The order of the levels of a harmonic trap with a Gaussian dimple

In the continuum in three dimensions, H = −½∇² + V(r) (ħ = 1, unit mass), with V(r) = r²/2 − 20e^(−2r²). A level's label starts with its number of radial nodes plus one. In what order do the lowest levels come, and how short a proof does each step have?

Bounds are rounded outwards (lower ones down, upper ones up), and each staircase's heights away from the curve that it bounds, sometimes with an extra margin. Gaps between levels come from the printed numbers.

At a fixed energy ε, the reduced radial function obeys w″ = Qw, with Q = ℓ(ℓ + 1)/r² + 2(V − ε). By Sturm's theorem its zeros count the sector's levels below ε, and raising Q can only remove zeros. So a staircase above Q can prove that one level is below ε, and a staircase below Q that the next is above. The table lists consecutive levels from a validated integration, with the running number of states, not counting spin. It then gives the uncertified kinetic energy, the gap to the next level, between the middles of their intervals and relative to the lower one's kinetic energy, a separating ε, and the fewest steps found for the two staircases, with at most 60 each and round radii.

level | E between | states | ⟨T⟩ | gap | ε | steps
1s | −8.440 and −8.439 | 1 | 4.76 | 129% | −5 | 4 + 2
1p | −2.290 and −2.289 | 4 | 6.14 | 50% | −1 | 12 + 5
2s | 0.764 and 0.765 | 5 | 4.28 | 32% | 1.4 | 15 + 6
1d | 2.116 and 2.117 | 10 | 4.97 | 13% | 2.4 | 24 + 19
2p | 2.764 and 2.765 | 13 | 2.84 | 28% | 3.2 | 19 + 20
3s | 3.564 and 3.565 | 14 | 3.14 | 21% | 3.9 | 24 + 15
2d | 4.2368 and 4.2369 | 19 | 3.50 | 0.39% | – | none found
1f | 4.2505 and 4.2506 | 26 | 2.86 | 24% | 4.5 | 10 + 20
3p | 4.930 and 4.931 | 29 | 3.79 | – | – | –

Two of these pairs of staircases are written out below. On a step of height ±k², let a be k times its length. Then y = w′/w becomes k(y + k tanh a)/(k + y tanh a) for +k², and k(y − k tan a)/(k + y tan a) for −k². w starts at zero, and the last step adds a zero if it's entered with y < −k. A wall is an infinitely high step, which starts w at zero or ends the count. Each row gives the radius where a step ends, its height (proved in interval arithmetic), a, the new y and the zeros so far. The proof itself uses unrounded a and y.

For 2s < 1.4, Q = −2.8 + r² − 40e^(−2r²), and a staircase above Q must give at least two zeros:
r | height | a | y | zeros
0.245 | −38.2 | 1.514 | 0.3499 | 0
0.34 | −34.4 | 0.5572 | −3.186 | 0
0.45 | −29.2 | 0.5944 | −11.37 | 0
0.75 | −15.2 | 1.170 | 3.500 | 1
0.83 | −12.1 | 0.2783 | 1.946 | 1
0.91 | −9.6 | 0.2479 | 1.003 | 1
1 | −7.2 | 0.2415 | 0.3131 | 1
1.1 | −5.1 | 0.2258 | −0.1994 | 1
1.2 | −3.6 | 0.1897 | −0.5754 | 1
1.35 | −2 | 0.2121 | −0.9645 | 1
1.55 | −0.7 | 0.1673 | −1.373 | 1
1.8 | 0.4 | 0.1581 | −1.932 | 1
2.2 | 2.1 | 0.5797 | −3.868 | 1
3.2 | 7.5 | 2.739 | 2.876 | 2
∞ | wall | – | – | 2

For 1d > 1.4, Q = 6/r² − 2.8 + r² − 40e^(−2r²), and a staircase below Q must give no zeros:
r | height | a | y | zeros
0.29 | 34.82 | 1.711 | 6.299 | 0
0.42 | 3.28 | 0.2354 | 3.724 | 0
0.87 | −5.38 | 1.044 | −0.06976 | 0
1.05 | −2.92 | 0.3076 | −0.6206 | 0
1.3 | −0.67 | 0.2046 | −0.9381 | 0
∞ | 1.07 | – | k ≈ 1.034 | 0

For 1f < 4.5, Q = 12/r² − 9 + r² − 40e^(−2r²), and a staircase above Q must give at least one zero:
r | height | a | y | zeros
0.46 | wall | – | ∞ | 0
0.69 | 21.73 | 1.072 | 5.899 | 0
0.92 | 1.25 | 0.2571 | 2.655 | 0
1.5 | −1.33 | 0.6689 | 0.6183 | 0
2.1 | −1.86 | 0.8183 | −0.5648 | 0
2.35 | −1.3 | 0.2850 | −1.052 | 0
2.65 | −0.26 | 0.1530 | −1.657 | 0
3 | 1.34 | 0.4052 | −2.695 | 0
3.8 | 6.28 | 2.005 | 7.523 | 1
∞ | wall | – | – | 1

For 3p > 4.5, Q = 2/r² − 9 + r² − 40e^(−2r²), and a staircase below Q must give at most two zeros:
r | height | a | y | zeros
0.115 | 103.2 | 1.168 | 12.33 | 0
0.175 | 18.7 | 0.2595 | 7.791 | 0
0.23 | −7.2 | 0.1476 | 5.163 | 0
0.295 | −19.6 | 0.2878 | 2.864 | 0
0.81 | −25.7 | 2.611 | 8.738 | 1
0.94 | −16.1 | 0.5216 | 2.857 | 1
1.05 | −12.7 | 0.3920 | 1.039 | 1
1.15 | −10.5 | 0.3240 | −0.04451 | 1
1.3 | −9.1 | 0.4525 | −1.522 | 1
1.85 | −7.5 | 1.506 | 5.777 | 2
2.1 | −5.1 | 0.5646 | 1.659 | 2
2.25 | −4.2 | 0.3074 | 0.8022 | 2
2.4 | −3.6 | 0.2846 | 0.2199 | 2
2.55 | −2.9 | 0.2554 | −0.2175 | 2
2.7 | −2.2 | 0.2225 | −0.5720 | 2
2.85 | −1.5 | 0.1837 | −0.8755 | 2
3 | −0.7 | 0.1255 | −1.130 | 2
3.2 | 0.2 | 0.08944 | −1.408 | 2
3.5 | 1.4 | 0.3550 | −1.690 | 2
∞ | 3.4 | – | k ≈ 1.844 | 2